Metropolis dynamics of an Ising chain with a three-spin coupling

Each site of an infinite chain has a spin + or −. A configuration's weight has a factor 3 for each triple of consecutive spins whose product is + and 1/2 for each pair of equal neighbours. Each site flips at the rate min(1, new weight/old weight). Bound the generator's gap Δ in equilibrium.

All bounds are rounded outwards (lower ones down, upper ones up). The percentage width comes from the printed bounds.

Minus the generator is H = Σhᵢ, where hᵢ flips site i (the dot), and is a projector times the sum g of its two rates:
context | + → − | − → + | g
++·++ | 4/27 | 1 | 31/27
++·+− −+·++ | 1 | 3/4 | 7/4
++·−+ +−·++ −+·−− −−·+− | 1 | 1/3 | 4/3
++·−− −−·++ | 1/3 | 1 | 4/3
+−·+− −+·−+ | 1 | 1/27 | 28/27
+−·−+ | 3/4 | 1 | 7/4
+−·−− −−·−+ | 1/12 | 1 | 13/12
−+·+− | 1 | 1/12 | 13/12
−−·−− | 1/108 | 1 | 109/108

Path coupling gives Δ ≥ κ if a one-site difference between two copies always heals faster, by κ, than it spreads. It spreads to a neighbour at the difference of that neighbour's two flip rates. The worst contexts, one for each net rate:
context | healing rate | spreading rates at offsets −2,−1,1,2 | net
+−+−·+−+− | 28/27 | 2/3, 77/108, 11/12, 2/3 | −52/27
+++−·+−−− | 28/27 | 2/3, 2/3, 107/108, 2/3 | −211/108
+−+−·+−−− | 28/27 | 2/3, 77/108, 107/108, 2/3 | −2
++−−·−−++ | 109/108 | 2/3, 26/27, 26/27, 2/3 | −9/4
++++·++++ | 31/27 | 23/27, 23/27, 23/27, 23/27 | −61/27
So it fails.

On 2 free sites (in parentheses) between fixed ones, the slowest blocks of H are
++(++,+−,−+,−−)++: [[8,−4,−4,0], [−27,54,0,−27], [−27,0,54,−27], [0,−9,−9,18]]/27, characteristic polynomial x(x − 2)(81x² − 240x + 94), eigenvalues 0, (40 − √754)/27, 2, (40 + √754)/27
+−(++,+−,−+,−−)−+: [[216,−108,−108,0], [−4,13,0,−9], [−4,0,13,−9], [0,−108,−108,216]]/108, eigenvalues 0, 13/108, 2, 229/108
+−(++,+−,−+,−−)−− (and 1 more with this spectrum): [[216,−108,−108,0], [−36,45,0,−9], [−4,0,5,−1], [0,−108,−108,216]]/108, characteristic polynomial x(x − 2)(1296x² − 3192x + 625), eigenvalues 0, 0.214, 2, 2.25
−+(++,+−,−+,−−)+−: [[216,−108,−108,0], [−81,189,0,−108], [−81,0,189,−108], [0,−4,−4,8]]/108, characteristic polynomial x(4x − 7)(108x² − 413x + 238), eigenvalues 0, 0.707, 7/4, 3.12
−−(++,+−,−+,−−)−−: [[216,−108,−108,0], [−36,37,0,−1], [−36,0,37,−1], [0,−108,−108,216]]/108, eigenvalues 0, 37/108, 2, 253/108

On 3 free sites, the slowest blocks of H are
+−(+++,++−,+−+,+−−,−++,−+−,−−+,−−−)+− (and 1 more with this spectrum): [[324,−108,−108,0,−108,0,0,0], [−81,297,0,−108,0,−108,0,0], [−81,0,270,−108,0,0,−81,0], [0,−4,−4,17,0,0,0,−9], [−36,0,0,0,180,−108,−36,0], [0,−4,0,0,−9,22,0,−9], [0,0,−108,0,−108,0,324,−108], [0,0,0,−108,0,−108,−36,252]]/108, eigenvalues 0, 0.144, 0.997, 1.97, 2.01, …
+−(+++,++−,+−+,+−−,−++,−+−,−−+,−−−)−+: [[324,−108,−108,0,−108,0,0,0], [−36,252,0,−108,0,−108,0,0], [−9,0,171,−81,0,0,−81,0], [0,−36,−108,153,0,0,0,−9], [−36,0,0,0,252,−108,−108,0], [0,−4,0,0,−4,9,0,−1], [0,0,−108,0,−36,0,153,−9], [0,0,0,−108,0,−108,−108,324]]/108, eigenvalues 0, 0.159, (45 − √313)/24, 1.89, 2.49, …

The transfer matrix on ++, +−, −+, −− is [[3,2,0,0], [0,0,2,3], [1,6,0,0], [0,0,6,1]]/2. From 4x⁴ − 8x³ − 9x² − 32x + 64 = 0 its top eigenvalue is 3.037, with left vector (1, 3.366, 3.074, 1.990) and right (1, 1.537, 1.683, 1.990). Unrounded, these give P(+++) = 0.032, P(++−) = 0.033, P(+−+) = 0.122, P(+−−) = 0.216, P(−++) = 0.033, P(−+−) = 0.305, P(−−+) = 0.216, P(−−−) = 0.043.

Upper bounds. A test function Σₓe^(ikx)uₓ gives Δ ≤ f/S, its Dirichlet form over its variance, per site. Below, [w] is 1 where the string w occurs and 0 elsewhere. For u = [+−−+] at k = 2π/3, f sums probability × rate × |change|² over one direction of each move that contributes: ++(−→+)−+ 0.0177 × 1/3 × 1; ++(−→+)−−+ 0.00291 × 1 × 1; −+(−→+)−+ 0.163 × 1/27 × 1; −+(−→+)−−+ 0.0268 × 1/3 × 1; +−(−→+)++ 0.0177 × 1/3 × 1; +−(−→+)+− 0.163 × 1/27 × 1; +−(−→+)−−+ 0.00489 × 1 × 1; +−−(−→+)++ 0.00291 × 1 × 1; +−−(−→+)+− 0.0268 × 1/3 × 1; +−−(−→+)−+ 0.00489 × 1 × 1; +−−(−→+)−−+ 0.000806 × 1 × 4; +−−(−→+)−−− 0.000159 × 1 × 1; −−−(−→+)−−+ 0.000159 × 1 × 1. S is the Fourier sum of the covariances at all distances, and both come from unrounded values. The best few distinct bounds from each length of string, with k the best multiple of π/2 or π/3 for each u:
u | mean | covariance at distance 0, 1, … | k | S | f | Δ ≤
spin | −0.193 | 0.963, −0.389, −0.0342 | 2π/3 | 2.13 | 0.481 | 0.226
[+−] | 0.338 | 0.224, −0.114, −0.00430 | 2π/3 | 0.5201 | 0.1465 | 0.282
[−−] | 0.259 | 0.192, −0.0243, −0.0599 | 2π/3 | 0.479 | 0.0948 | 0.198
[+−−] | 0.216 | 0.169, −0.0467, −0.0467 | 2π/3 | 0.459 | 0.115 | 0.251
[−+−] | 0.305 | 0.212, −0.0930, 0.00620 | 2π/3 | 0.4679 | 0.1005 | 0.215
[+−−+] | 0.181 | 0.148, −0.0326, −0.0326, 0.0544 | 2π/3 | 0.396 | 0.0609 | 0.154
Optimizing u on 3, 4, 5, 7, 9 sites (4, 8, 16, 64, 256 parameters, 0.7 s) gives Δ ≤ 0.121, 0.1131, 0.1119, 0.1112, 0.1110 at k = 17π/24, 11π/16, 11π/16, 11π/16, 11π/16.

Lower bounds. Let εₘ be the least nonzero level of m consecutive terms with the worst fixed boundary. Terms more than 2 apart commute, so their products are ≥ 0, and ‖h‖ ≤ 7/4. Squaring the block and adding its translates, as Knabe did, then gives Δ ≥ (mεₘ − 2² × 7/4)/(m − 2), which no length below makes positive. More flexibly, a semidefinite program makes Σᵢⱼhᵢhⱼ/(m − |i − j|) − γΣhᵢ/m + Y⊗1 − 1⊗Y ≥ 0 on the block, where Y acts on the excited states of m − 1 terms, within each class of strings that they connect. Over all translates Y cancels and only distant products are missing, so H² ≥ γH and Δ ≥ γ.
m | largest matrix | εₘ ≥ | that boundary | unknowns in Y | γ | seconds
3 | 8 | 0.1444 | +−…+− | 96 | 0.0362 | 0.08
4 | 16 | 0.1502 | +−…−− | 448 | 0.0852 | 0.2
5 | 32 | 0.1141 | +−…−+ | 1920 | 0.0970 | 3
6 | 64 | 0.1233 | +−…−+ | 7936 | 0.1036 | 72
7 | 128 | 0.1277 | +−…−− | – | not run | 0.1
8 | 256 | 0.1120 | +−…−+ | – | not run | 0.5

What mattered at m = 5. Each version of that inequality is limited by a worst block state (uncertified), whose products at distance 0, 1, … add up to about the best γ, in units of its energy. With Y = 0 it has 20, 22, 16, 22, 20% of its energy on successive terms, whereas Y forces equal shares.
version | % of its energy in the leading contexts | products by distance | γ
Y = 0 | +−·−−: 19, −−·−+: 19, +−·+−: 18, −+·−+: 18, the rest: 26 | 1.136, −1.113, −0.223, 0.018, 0.002 | none
no products beyond distance 2 | +−·+−: 17, −+·−+: 17, −+·−−: 14, −−·+−: 14, the rest: 38 | 1.1943, −0.8731, −0.2544 | 0.0668
full | +−·+−: 16, −+·−+: 16, −+·−−: 15, −−·+−: 15, the rest: 38 | 1.2060, −0.8749, −0.2547, 0.0178, 0.0029 | 0.0970

So 0.1036 ≤ Δ ≤ 0.1110, a width of 6.7% of the upper bound.